A particle in a heptomino

· · · A B
· C D E ·
F G · · ·

A to G are unit squares. Bound the lowest eigenvalue λ of the continuum −∇² in the lettered region, with ψ = 0 on its walls. How much does λ rise when one square is removed?

Bounds, including those on each rise, are rounded outwards (lower ones down, upper ones up). Gaps and rises come from the printed bounds.

Enlarging the region lowers λ, so the enclosing 5×3 box gives λ ≥ π²(1/25 + 1/9) ≥ 1.491. Rounding it into a disc of the same area 7 also lowers it (Faber–Krahn), so λ ≥ 2.4048²π/7 ≥ 2.595. Along a wall-to-wall chord of length ℓ, the kinetic energy is at least π²/ℓ² per unit probability. Summed over the axis-parallel chords through a point, 1/ℓ² is 1/9 + 1/4 = 13/36 in C and E; 1/4 + 1/4 = 1/2 in A and G; 1/9 + 1 = 10/9 in D; 1/4 + 1 = 5/4 in B and F. So λ ≥ 13π²/36 ≥ 3.564.

The inscribed 3×1 rectangle CDE gives λ ≤ 10π²/9 ≤ 10.97. A better trial state mixes the normalized ground states of four rectangles, each extended by zero: u₁ on CDE (3×1, level 10.97), u₂ on AB (2×1, level 12.34), u₃ on AE (1×2, level 12.34) and u₄ on CG (1×2, level 12.34). Where they overlap, (∫uᵢuⱼ, ∫∇uᵢ·∇uⱼ) is (0.214, 0.767) for u₁u₃ and u₁u₄; (0.360, 1.78) for u₂u₃. These are rounded to the safe side, and ψ = 10u₁ + 4u₂ + 7u₃ + 5u₄ has ∫ψ² ≥ 261.52 and ∫|∇ψ|² ≤ 2491.36, so λ ≤ 9.527.

Hersch's method gives each shared edge its own number p, and adds p∫ψ² over that edge to the energy on one side and −p∫ψ² on the other, which changes nothing in total. Each square then separates into intervals with these Robin coefficients at their ends (∞ at walls), and λ is at least the lowest square's level. The table gives each interval's two coefficients and its ground state, with rounded constants and coordinates measured within the square, and adds up the exact levels, each rounded down.

square | x ends: ground state | y ends: ground state | level ≥
A | (∞, 1.8): sin(2.25x) | (−0.2, ∞): sin(1.43(1−y)) | 5.04 + 2.05 = 7.09
B | (−1.8, ∞): sinh(1.68(1−x)) | (∞, ∞): sin(πy) | −2.82 + 9.86 = 7.04
C | (∞, 1.1): sin(2.06x) | (0.2, ∞): sin(1.69(1−y)) | 4.24 + 2.85 = 7.09
D | (−1.1, −1.1): cosh(1.63x − 0.82) | (∞, ∞): sin(πy) | −2.67 + 9.86 = 7.19
E | (1.1, ∞): sin(2.06(1−x)) | (∞, 0.2): sin(1.69y) | 4.24 + 2.85 = 7.09
F | (∞, −1.8): sinh(1.68x) | (∞, ∞): sin(πy) | −2.82 + 9.86 = 7.04
G | (1.8, ∞): sin(2.25(1−x)) | (∞, −0.2): sin(1.43y) | 5.04 + 2.05 = 7.09

Hence λ ≥ 7.04, set by B and F. Subdividing tightens this. Each row below uses the optimal p on its grid for the lower bound, and Rayleigh–Ritz with piecewise biquadratic functions for the upper one. Graded parts grow as 1:3:5:… from both ends.

parts per side | numbers p | functions | lower | upper | gap/upper | time
1 | 6 | 13 | 7.11 | 8.64 | 18% | 6 ms
2 equal | 40 | 81 | 7.65 | 8.50 | 10% | 10 ms
4 equal | 192 | 385 | 8.03 | 8.42 | 4.6% | 20 ms
8 equal | 832 | 1665 | 8.22 | 8.40 | 2.1% | 80 ms
8 graded | 832 | 1665 | 8.293 | 8.381 | 1.0% | 80 ms
16 graded | 3456 | 6913 | 8.353 | 8.378 | 0.30% | 0.3 s

The certificate's 7.04 closes 72% of the gap between the chords' 3.564 and the upper bound 8.378.

Removing a square can only raise λ. The same method encloses the new level, here for four of the squares, beside the (uncertified) probability that it held before. Rises are measured from [8.353, 8.378].

removed | probability | lower | upper | rise
A, which cuts off B | 17% | 8.552 | 8.594 | 2.0% to 2.9%
B | 3.0% | 8.481 | 8.523 | 1.2% to 2.1%
C, which cuts off FG | 22% | 8.626 | 8.669 | 2.9% to 3.8%
D, which cuts off ABE | 17% | 9.611 | 9.641 | 14% to 16%